Four estimates tested against bounds for the Ising model in a tilted field on a star with three arms

The bonds ⟨ij⟩ are 1–2, 1–3, 1–4. With Pauli matrices, H = Σ J ZᵢZⱼ − Σ h Xᵢ − Σ b Zᵢ. On which side of the lowest eigenvalue E₀ do the usual estimates from three moments of a state φ fall?
  (a) J = 1; h = 1 on site 1 and 3 elsewhere; b = 1; φ is built from a configuration of lowest energy
  (b) J = 1; h = 2; b = 1; φ is spread over all configurations

Bounds are rounded outwards (lower ones down, upper ones up), while estimates and Ritz values are rounded to the nearest. Percentages come from the rounded numbers as printed.

(a) No off-diagonal element is positive, so by Perron–Frobenius some ground state is nonnegative and has every symmetry. Up to the site permutations (2 3 4) and (2 3), the amplitudes (with their weights) are ψ₁ on ↑↑↑↑ (1), ψ₂ on ↓↑↑↑ (1), ψ₃ on ↑↓↑↑ (3), ψ₄ on ↓↓↑↑ (3), ψ₅ on ↑↓↓↑ (3), ψ₆ on ↓↓↓↑ (3), ψ₇ on ↑↓↓↓ (1), ψ₈ on ↓↓↓↓ (1). The weight w counts the configurations that share an amplitude. H is symmetric for the squared norm Σ wψ², and ⟨H⟩ = Σ wψ(Hψ)/Σ wψ². On the amplitudes, H acts as
  (Hψ)₁ = −ψ₁ − ψ₂ − 9ψ₃
  (Hψ)₂ = −ψ₁ − 5ψ₂ − 9ψ₄
  (Hψ)₃ = −3ψ₁ − ψ₃ − ψ₄ − 6ψ₅
  (Hψ)₄ = −3ψ₂ − ψ₃ − ψ₄ − 6ψ₆
  (Hψ)₅ = −6ψ₃ − ψ₅ − ψ₆ − 3ψ₇
  (Hψ)₆ = −6ψ₄ − ψ₅ + 3ψ₆ − 3ψ₈
  (Hψ)₇ = −9ψ₅ − ψ₇ − ψ₈
  (Hψ)₈ = −9ψ₆ − ψ₇ + 7ψ₈

φ = (0, 1, 0, 0, 0, 0, 0, 0) has Hφ = (−1, −5, 0, −3, 0, 0, 0, 0) and H²φ = (6, 53, 6, 18, 0, 18, 0, 0). Its means of H, H² and H³ are −5, 53, −433, so its energy is η = −5, with variance σ² = 28 and third central moment κ = 112. In the span of φ and Hφ, the Ritz values are η + y ± √(y² + σ²) with y = κ/(2σ²), here −3 ± √(4 + 28) ≈ −8.657, 2.657, and φ's squared overlap with the lower state is p = [1 + y/√(y² + σ²)]/2 ≈ 0.677.

For any positive ψ, the lowest level is a weighted average of the entry-by-entry ratios Hψ/ψ, as the overlap of ψ with that nonnegative ground state shows. So the least ratio is a lower bound (Barta), while ⟨H⟩ is an upper bound. ψ = (39, 59, 36, 34, 34, 20, 33, 12) gives Hψ = (−422, −640, −391, −367, −369, −214, −351, −129), with ratios of about −10.82, −10.85, −10.86, −10.79, −10.85, −10.7, −10.64, −10.75. The least gives E₀ ≥ −391/36 ≥ −10.8612, and ⟨H⟩ = (−16458 − 37760 − 42228 − 37434 − 37638 − 12840 − 11583 − 1548)/(1521 + 3481 + 3888 + 3468 + 3468 + 1200 + 1089 + 144) ≤ −10.8159.

Hence −10.8612 ≤ E₀ ≤ −10.8159, a gap of 0.78% of the trial energy's depth below the best unsymmetrized configuration (at −5). Numerically (uncertified) E₀ ≈ −10.8164, so the lower bound has 99% of the slack.

Set against that enclosure, the estimates from φ (with the Ritz values and p unrounded) are
  Weinstein, η − σ: −10.292, above E₀
  Temple, η − σ²/(β − η) with the upper Ritz value for β: −8.657, above E₀
  Davidson, which multiplies the lower Ritz value's gain on η by 2 − p: −9.839, above E₀
  connected moments, η − σ⁴/κ: −12.000, below E₀
Temple's formula has returned the lower Ritz value, an upper bound: it needs a β that is at most the second level. Weinstein's interval η ± σ always holds some level, but here not the lowest.

(b) Now
  (Hψ)₁ = −ψ₁ − 2ψ₂ − 6ψ₃
  (Hψ)₂ = −2ψ₁ − 5ψ₂ − 6ψ₄
  (Hψ)₃ = −2ψ₁ − ψ₃ − 2ψ₄ − 4ψ₅
  (Hψ)₄ = −2ψ₂ − 2ψ₃ − ψ₄ − 4ψ₆
  (Hψ)₅ = −4ψ₃ − ψ₅ − 2ψ₆ − 2ψ₇
  (Hψ)₆ = −4ψ₄ − 2ψ₅ + 3ψ₆ − 2ψ₈
  (Hψ)₇ = −6ψ₅ − ψ₇ − 2ψ₈
  (Hψ)₈ = −6ψ₆ − 2ψ₇ + 7ψ₈

φ = (1, 1, 1, 1, 1, 1, 1, 1) has Hφ = (−9, −13, −9, −9, −9, −5, −9, −1) and H²φ = (89, 137, 81, 73, 73, 41, 65, 41). Its means of H, H² and H³ are −128/16, 1136/16, −9952/16, so η = −8, with σ² = 7 and κ = 58. The Ritz values are −27/7 ± √(841/49 + 7) ≈ −8.773, 1.058, and p ≈ 0.921.

ψ = (35, 60, 27, 29, 22, 15, 19, 8) gives Hψ = (−317, −544, −243, −263, −198, −131, −167, −72), with ratios of about −9.06, −9.07, −9, −9.07, −9, −8.73, −8.79, −9. The least gives E₀ ≥ −263/29 ≥ −9.0690, and ⟨H⟩ = (−11095 − 32640 − 19683 − 22881 − 13068 − 5895 − 3173 − 576)/(1225 + 3600 + 2187 + 2523 + 1452 + 675 + 361 + 64) ≤ −9.0188.

Hence −9.0690 ≤ E₀ ≤ −9.0188, a gap of 1.2% of the trial energy's depth below the best unsymmetrized configuration (at −5). Numerically E₀ ≈ −9.0201, so the lower bound has 97% of the slack.

Set against that enclosure, the estimates from φ (with the Ritz values and p unrounded) are
  Weinstein: −10.646, below E₀
  Temple: −8.773, above E₀
  Davidson: −8.833, above E₀
  connected moments: −8.845, above E₀